A wire network of six cells at flux 1/12 per square

· 1 · · ·
· 2 · 3 3
2 2 4 4 ·
5 4 4 4 ·
· · · 6 ·

Equal digits mark the unit squares of one cell, and thin wires follow the cells' outlines. With f = 1/12 flux quanta per square, bound the lowest eigenvalue λ of (−i d/ds − a)², where a is the vector potential along a wire and junctions are Kirchhoff. In a superconductor, λ sets the Little–Parks shift of Tc.

Bounds are rounded outwards (lower ones down, upper ones up). Percentages come from the printed bounds.

From the picture's lower left corner, the junctions are at A(1, 4), B(2, 4), C(2, 3), D(3, 3), E(4, 3), F(0, 2), G(1, 2), H(1, 1), I(3, 1), J(4, 1). A ring of length P whose flux is δ from an integer costs at least (2πδ/P)². Share out each wire's kinetic energy among rings:

cells enclosed | wires | P | flux | level | share | share×level ≥
1 | AB AB′ | 4 | 1/12 | π²/576 | 7/10 | 0.0119
3 | DE DE′ | 6 | 1/6 | π²/324 | 7/10 | 0.0213
5 | FG FH GH | 4 | 1/12 | π²/576 | 3/10 | 0.0051
6 | IJ IJ′ | 4 | 1/12 | π²/576 | 4/5 | 0.0137
1, 2 | AB′ AF BC CG FG | 10 | 1/3 | π²/225 | 3/10 | 0.0131
2, 5 | AB AF BC CG FH GH | 10 | 1/3 | π²/225 | 3/10 | 0.0131
3, 4 | CD CG DE′ EJ GH HI IJ | 14 | 7/12 | 25π²/7056 | 1/10 | 0.0034
4, 5 | CD CG DE EJ FG FH HI IJ | 12 | 1/2 | π²/144 | 1/10 | 0.0068
4, 6 | CD CG DE EJ GH HI IJ′ | 12 | 1/2 | π²/144 | 1/5 | 0.0137

No wire's shares may exceed 1 in all, and each wire collects share×level from every ring through it. The phase θ is for later.

wire | cells beside it | ℓ | θ = 2πf∫x dy | share used | cost per probability
AB | 1, 2 | 1 | 0 | 1 | 0.0119 + 0.0131 = 0.0250
AB′ | 1 | 3 | −π/6 | 1 | 0.0119 + 0.0131 = 0.0250
AF | 2 | 3 | −π/6 | 3/5 | 0.0131 + 0.0131 = 0.0262
BC | 2 | 1 | −π/3 | 3/5 | 0.0131 + 0.0131 = 0.0262
CD | 4 | 1 | 0 | 2/5 | 0.0034 + 0.0068 + 0.0137 = 0.0239
CG | 2, 4 | 2 | −π/3 | 1 | 0.0131 + 0.0131 + 0.0034 + 0.0068 + 0.0137 = 0.0501
DE | 3, 4 | 1 | 0 | 1 | 0.0213 + 0.0068 + 0.0137 = 0.0418
DE′ | 3 | 5 | −π/3 | 4/5 | 0.0213 + 0.0034 = 0.0247
EJ | 4 | 2 | −4π/3 | 2/5 | 0.0034 + 0.0068 + 0.0137 = 0.0239
FG | 2, 5 | 1 | 0 | 7/10 | 0.0051 + 0.0131 + 0.0068 = 0.0250
FH | 5 | 2 | 0 | 7/10 | 0.0051 + 0.0131 + 0.0068 = 0.0250
GH | 4, 5 | 1 | −π/6 | 9/10 | 0.0051 + 0.0131 + 0.0034 + 0.0137 = 0.0353
HI | 4 | 2 | 0 | 2/5 | 0.0034 + 0.0068 + 0.0137 = 0.0239
IJ | 4, 6 | 1 | 0 | 1 | 0.0137 + 0.0034 + 0.0068 = 0.0239
IJ′ | 6 | 3 | π/6 | 1 | 0.0137 + 0.0137 = 0.0274

The cheapest wire bounds the whole, so λ ≥ 0.0239, set by CD, EJ, HI and IJ. From above, London's trial state has constant modulus. If its phase winds (0, 0, 0, 1, 0, 0) times around the cells, its loop currents 2πj obey Kirchhoff's equations, with lengths as resistances and winding − flux as the source:

4j₁ − j₂ = −1/12
−j₁ + 8j₂ − 2j₄ − j₅ = −1/4
6j₃ − j₄ = −1/6
−2j₂ − j₃ + 10j₄ − j₅ − j₆ = 1 − 5/12
−j₂ − j₄ + 4j₅ = −1/12
−j₄ + 4j₆ = −1/12

Thus j ≈ (−0.026862, −0.024115, −0.019570, 0.049246, −0.014551, −0.008522), and Σj×(right side) ≈ 0.042179. Times 4π², over the total length 29, this gives λ ≤ 0.05742. The windings (0, 0, 0, 0, 0, 0) give the next-lowest value, 0.08057.

Solving on each wire gives an exact count. The levels below k² number Σ⌊kℓ/π⌋ plus the negative pivots of the Hermitian matrix with diagonal Σ cot kℓ and off-diagonals −Σexp(iθ)/sin kℓ.

Here every kℓ is below π, so only the pivots count.

k | pivots, A to J | count
0.2288 | 6.74, 4.76, 6.54, 6.07, 2.58, 6.23, 5.73, 1.91, 4.86, 0.0032 | 0
0.2289 | 6.73, 4.76, 6.53, 6.07, 2.58, 6.22, 5.73, 1.90, 4.85, −0.0020 | 1

The count gives 0.052349 ≤ λ ≤ 0.052396. The rings reach 46% of that upper bound, and London's exceeds it by 9.6%.

The three methods at this and other fields:

flux f | rings' bound, best shares | λ | London's bound | windings
1/12 | 0.0249 | 0.052349 to 0.052396 | 0.0575 | (0, 0, 0, 1, 0, 0)
1/6 | 0.0382 | 0.0799 to 0.0800 | 0.0888 | (0, 1, 0, 1, 0, 0)
1/4 | 0.0385 | 0.112 to 0.113 | 0.134 | (0, 1, 1, 1, 0, 0)
1/3 | 0.0308 | 0.133 to 0.134 | 0.149 | (0, 1, 1, 2, 0, 0)
5/12 | 0.0275 | 0.101 to 0.102 | 0.239 | (0, 2, 1, 2, 0, 0)
1/2 | 0.0309 | 0.0852 to 0.0853 | 0.284 | (0, 2, 1, 3, 0, 0)